An infinite planar polyene chain of SiBr, with a cell of 7.1 bohr and model ions

The chain runs along x with period a = 7.1 bohr, and each cell holds Si at (0, 1, 0), (1/2, −1, 0) and Br at (0, 5.3, 0), (1/2, −5.3, 0), given as (x/a, y, z) with y and z in bohr. The atoms are clamped model ions, with Z = 4, r_c = 1 for Si, and Z = 7, r_c = 0.8 for Br. They repel as point charges, and attract an electron by −Z[erf(2r/r_c + 2) + erf(2r/r_c − 2)]/2r. Electrons, N = 22 per cell, move in all of three-dimensional space with kinetic energy p²/2 and repulsion 1/r (atomic units). Bound the ground-state energy per cell, e, in the limit of long periodic supercells.

Bounds are rounded outwards (lower ones down, upper ones up). Gaps and percentages come from the printed numbers.

From below. Replace the repulsion by erf(r/s)/r with s = 1.5, which is smaller and has a positive Fourier transform. Its energy then lies above its tangent at any reference charge (Onsager). Neutralize each ion by Gaussian clouds ∝ exp(−r²/w²), with the charges Si 2.2 (w = 1.9) + 1.8 (w = 2.7); Br 7 (w = 1.6). The electrons become independent, and a cloud of charge q adds q erf(r/√(w² + s²))/r to its ion's potential, which makes it short-ranged:

r | 0.4 | 0.9 | 2 | 3 | 4
Si | 1.2 | −0.11 | −0.59 | −0.16 | −0.041
Br | 2.2 | −1.6 | −0.69 | −0.12 | −0.017

The constants per cell are −N/(s√π) = −8.275 for the electrons' self-energy, −25.497 for the clouds', and 1.626 from the leftover repulsions Σqq′ erfc(d/√(w² + w′² + s²))/d between sites at distance d. They come from these pairs, at unrounded d:

pair | d | number per cell | energy
Si–Si | 4.075 | 2 | 0.835
Si–Br | 4.300 | 2 | 0.730
Si–Si | 7.100 | 2 | 0.027
Br–Br | 7.100 | 2 | 0.003
Si–Br | 7.231 | 4 | 0.026
others | – | – | 0.005

Neumann walls can only lower the levels, so cut space at a centred tube of cross-section 20 × 11. Outside it the potential exceeds −0.0099, so nothing there lies below the Fermi level, −0.0763. Each screened ion's potential is negative from the walls on, so adding its mirror images lowers the potential inside and makes it periodic. Those bands are certified with 4400 cosine and plane waves, where a Schur complement for the others costs 0.040, and on 17 k-points, where concavity in k costs 0.0075. With both allowances they sum to at least −7.995, and the occupied ones, with all but the farthest waves' part of that complement, are:

band | parity | near k = 0 | sampled range | electrons | energy
1 | even in z | −0.773 | −0.773 to −0.769 | 2 | −1.542
2 | even in z | −0.772 | −0.772 to −0.769 | 2 | −1.540
3 | even in z | −0.506 | −0.506 to −0.424 | 2 | −0.956
4 | even in z | −0.352 | −0.424 to −0.352 | 2 | −0.741
5 | even in z | −0.291 | −0.300 to −0.291 | 2 | −0.588
6 | even in z | −0.227 | −0.299 to −0.227 | 2 | −0.539
7 | even in z | −0.216 | −0.254 to −0.216 | 2 | −0.473
8 | even in z | −0.161 | −0.253 to −0.161 | 2 | −0.431
9 | odd in z | −0.248 | −0.248 to −0.236 | 2 | −0.484
10 | odd in z | −0.243 | −0.243 to −0.235 | 2 | −0.478
11 | odd in z | −0.131 | −0.131 to −0.046 | 1.65 | −0.185
12 | even in z | −0.080 | −0.080 to −0.020 | 0.35 | −0.028
The energies total −7.985. Concavity, the farthest waves and rounding take off another 0.010.

From above. Take Bloch orbitals that vanish on the walls (3891 waves, periodic parts frozen around each of 6 k-points). Confining the electric field to the tube can only raise its energy (Thomson), which bounds the electrostatics by an Ewald sum over mirror images, whose cores only repel. The freezing damps exchange at separation r by no more than a factor 1 − (r/23)², and what lies beyond is negative and dropped.

trial state | kinetic | ions and Hartree ≤ | exchange ≤ | e ≤ | time
unpolarized | 11.367 | −38.298 | −6.714 | −33.64 | 19 s

The lower bound depends on the clouds as follows, each with its own s. The sums list the three constants in the order above, and gaps are relative to the trial state's exchange energy.

clouds | s | constants + bands | e ≥ | gap to −33.64, over 6.714 | time
points (w = 0) | 2.4 | −5.172 − 30.560 + 0.276 − 9.418 | −44.88 | 167% | 18 s
Si 4 (w = 2.2); Br 7 (w = 1.6) | 1.5 | −8.275 − 25.594 + 1.440 − 7.714 | −40.15 | 97% | 18 s
Si 2.2 (w = 1.9) + 1.8 (w = 2.7); Br 7 (w = 1.6) | 1.5 | −8.275 − 25.497 + 1.626 − 7.995 | −40.15 | 97% | 18 s

At fixed clouds, s trades two losses, measured here in the best trial state: the dropped repulsion erfc(r/s)/r, mirror images included, and the energy of the density's fluctuations about its mean.

s | dropped repulsion | fluctuations | constants + bands | e ≥
0.68 | 0.608 | 12.1 | −18.253 − 28.966 + 1.148 − 2.009 | −48.08
1 | 1.32 | 6.69 | −12.412 − 27.772 + 1.286 − 3.332 | −42.23
1.5 | 2.91 | 3.31 | −8.275 − 25.497 + 1.626 − 7.995 | −40.15
1.9 | 4.50 | 2.11 | −6.533 − 23.576 + 2.024 − 12.857 | −40.95
2.2 | 5.82 | 1.57 | −5.642 − 22.174 + 2.401 − 16.734 | −42.15

The walls can also be moved in. The spreads are the electrons' uncertified rms y and z.

tube | potential outside ≥ | e ≥ (Neumann) | spread | e ≤ (Dirichlet) | spread
16 × 7 | −0.27 | −41.03 | some at the floor | −32.87 | 4.38, 1.20
18 × 9 | −0.052 | −40.22 | 4.53, 1.32 | −33.53 | 4.45, 1.29
20 × 11 | −0.0099 | −40.15 | 4.50, 1.31 | −33.64 | 4.47, 1.34

So −40.15 ≤ e ≤ −33.64, a gap of 0.296 per electron. Per cell it is 97% of the trial exchange energy and 19% of the upper bound's size. Narrowing the tube to 16 × 7 costs 0.88 below and 0.77 above, and there the proved floor outside, which is not sharp, limits the Fermi level. At s = 1.5 the two losses make up 44.7% and 50.8% of the gap, and the band sum's allowances 0.7%, which leaves 3.8% for the rest.